17 spin-polarized electrons in a three-dimensional parabolic dot

N = 17 spin-polarized electrons have H = Σ½(pᵢ² + rᵢ²) + ΣV(rᵢⱼ) on ℝ³, in oscillator units, with V = 4/r for each of 136 pair distances r. This is Hooke's atom with ω = 1/16 in atomic units. E is the ground-state energy.

Bounds are rounded outwards (lower ones down, upper ones up). Gaps come from the printed numbers.

Filling shells gives 1 × 1.5 + 3 × 2.5 + 6 × 3.5 + 7 × 4.5 = 61.5 for V = 0, of which 60 is internal. Keeping fractions x of the internal kinetic energy and y of the trap leaves 60√(xy).

Tangent: convexity in r² gives 1/r ≥ 3/(2 × 4.35) − r²/(2 × 4.35³). Over 136 pairs that uses 17 × 4/4.35³ = 0.82612 of the trap, so E ≥ 1.5 + 60√0.17388 + 816/4.35, at least 214.10.

Pairs: give them 0.4 of the kinetic energy and 0.91 of the trap, as 0.8p²/17 + 0.91r²/34 + 4/r each. Its levels are certified to be at least 1.4918 in odd states. So E ≥ 1.5 + 60√(0.6 × 0.09) + 136 × 1.4918 ≥ 218.32. Giving them everything, as Hall and Post do, yields 217.42.

Onsager: centre a countercharge 17 on the centre of mass, ρ = 0, filling a ball of radius 4.3. Its potential is at least 25.5(1 − ρ²/55.47)/4.3, and its self-energy is 173.4/4.3. Spreading each electron in a ball of radius 4.3/∛17 costs at most 0.9∛17/4.3. As field energy is positive, ΣV + 0.85527 × ½Σρᵢ² ≥ 4 × (60.488 − 9.149) up to rounding, so E ≥ 1.5 + 60√0.14473 + 205.356, at least 229.68.

From above, average the C(10, 7) determinants of least quanta at internal frequency Ω. By relative quanta q, with 1/r in units of √(Ω/2π):
q | pairs | ⟨1/r⟩ | product
1 | 1061/16 | 4/3 | 88.417
3 | 435/8 | 1 | 54.375
5 | 245/16 | 5/6 | 12.760
The sum is 155.552, so the energy is 1.5 + 30(Ω + 1/Ω) + 248.225√Ω, and Ω = 0.35 gives E ≤ 244.57.

Relative to the shift 244.57 − 61.5, the gaps are 17% for the tangent, 14% for pairs and 8.1% for Onsager, so 229.68 ≤ E ≤ 244.57.

For other N:
N | free | tangent point | tangent bound | radius | Onsager | Ω | upper
8 | 23 | 3.5 | 60.32 | 3.5 | 61.69 | 0.46 | 67.34
16 | 57 | 4.25 | 193.54 | 4.2 | 206.85 | 0.36 | 220.75
18 | 66 | 4.4 | 235.51 | 4.35 | 253.42 | 0.35 | 269.31
34 | 152 | 5.35 | 680.99 | 5.3 | 756.15 | 0.28 | 790.13